Bazley's bounds for two charged anyons with statistics parameter 2/3 in a trap

Two anyons in a plane gain the phase exp(iπα), α = 2/3, on exchange, and their wavefunction vanishes at contact. They have H = ½(p₁² + p₂² + r₁² + r₂²) + V in oscillator units, with V = 3/r at distance r. E is the lowest level with relative angular momentum −2 + α and an unexcited centre of mass.

Bounds are rounded outwards (lower ones down, upper ones up). Gaps and other percentages come from the printed numbers.

Write the state as f(r) times the free r^(4/3) exp(−r²/4). On f, H = 10/3 + K + V, and means ⟨…⟩ have the weight r^(11/3) exp(−r²/2). Here Krᵏ = k rᵏ − k(k + 8/3) rᵏ⁻², so Kr² = −28/3 + 2r² and Kr⁴ = −(80/3)r² + 4r⁴. ⟨Krᵏ⟩ = 0 and ⟨r⟩ = μ = √2 Γ(17/6)/Γ(7/3) ≈ 2.048363 give ⟨r⁻¹⟩ = (3/11)μ, ⟨r²⟩ = 14/3, ⟨r³⟩ = (17/3)μ, ⟨r⁴⟩ = 280/9, ⟨r⁵⟩ = (391/9)μ, ⟨r⁶⟩ = 7280/27, ⟨r⁷⟩ = (11339/27)μ, ⟨r⁸⟩ = 232960/81 and ⟨r⁹⟩ = (396865/81)μ.

K has eigenfunctions f₀ = 1, f₁ = 1 − (3/14)r² and f₂ = 1 − (3/7)r² + (9/280)r⁴, at 0, 2 and 4, and ⟨f₁²⟩ = ⟨1 − (3/7)r² + (9/196)r⁴⟩ = 1 − 2 + 10/7 = 3/7 and ⟨f₂²⟩ = ⟨1 − (6/7)r² + (243/980)r⁴ − (27/980)r⁶ + (81/78400)r⁸⟩ = 1 − 4 + 54/7 − 52/7 + 104/35 = 9/35. If P projects on the first n, Schwarz's inequality gives Bazley's V ≥ P(PV⁻¹P)⁻¹P. K plus this smaller operator is an n × n matrix with all other levels untouched, so its levels are lower bounds. V⁻¹ = r/3 needs
⟨f₀|r|f₀⟩ = ⟨r⟩ = μ
⟨f₀|r|f₁⟩ = ⟨r − (3/14)r³⟩ = μ − (17/14)μ = −(3/14)μ
⟨f₁|r|f₁⟩ = ⟨r − (3/7)r³ + (9/196)r⁵⟩ = μ − (17/7)μ + (391/196)μ = (111/196)μ
⟨f₀|r|f₂⟩ = ⟨r − (3/7)r³ + (9/280)r⁵⟩ = μ − (17/7)μ + (391/280)μ = −(9/280)μ
⟨f₁|r|f₂⟩ = ⟨r − (9/14)r³ + (243/1960)r⁵ − (27/3920)r⁷⟩ = μ − (51/14)μ + (10557/1960)μ − (11339/3920)μ = −(117/784)μ
⟨f₂|r|f₂⟩ = ⟨r − (6/7)r³ + (243/980)r⁵ − (27/980)r⁷ + (81/78400)r⁹⟩ = μ − (34/7)μ + (10557/980)μ − (11339/980)μ + (11339/2240)μ = (6381/15680)μ.
Normalized, V⁻¹ ≈ [[0.6828, −0.2235, −0.04328], [−0.2235, 0.9023, −0.3069], [−0.04328, −0.3069, 1.081]], which is inverted before rounding.
n = 1 gives the level 3/(μ) ≈ 1.465 < 2, so E − 10/3 ≥ 1.464.
For n = 2, inverting and adding K gives [[1.594, 0.395], [0.395, 3.206]], with lowest eigenvalue 2.4 − √(0.806² + 0.395²) ≈ 1.502 < 4, so E − 10/3 ≥ 1.502.
For n = 3, inverting and adding K gives [[1.6317, 0.4720, 0.1994], [0.4720, 3.3634, 0.4062], [0.1994, 0.4062, 5.0488]], with lowest eigenvalue 1.509 < 6, so E − 10/3 ≥ 1.508.

From above, ⟨1/r − (3/14)r⟩ = (3/11)μ − (3/14)μ = (9/154)μ and ⟨1/r − (3/7)r + (9/196)r³⟩ = (3/11)μ − (3/7)μ + (51/196)μ = (225/2156)μ give the Ritz matrix [[1.676, 0.549], [0.549, 3.496]], with lowest eigenvalue 2.586 − √(0.91² + 0.549²) ≈ 1.523. Here are the bounds on E − 10/3, with gaps relative to V's shift of this level, about 1.52.
n | lower | upper | gap
1 | 1.464 | 1.676 | 14%
2 | 1.502 | 1.524 | 1.4%
4 | 1.5114 | 1.5165 | 0.34%
8 | 1.5141 | 1.5154 | 0.086%
16 | 1.51487 | 1.51522 | 0.023%
32 | 1.515090 | 1.515181 | 0.0060%
The last step divides the gap by 0.023/0.0060 ≈ 3.8 ≈ 2^1.9, and 91% of the rest is the lower bound's, measured from the middle of the final enclosure. Even functions miss the cusp f′(0)/f(0) = 9/11. Inner projections and Rayleigh–Ritz on 6 powers of r, odd ones included (20 ms), give 1.51517246602 ≤ E − 10/3 ≤ 1.51517246641. Altogether 4.84850579935 ≤ E ≤ 4.84850579975.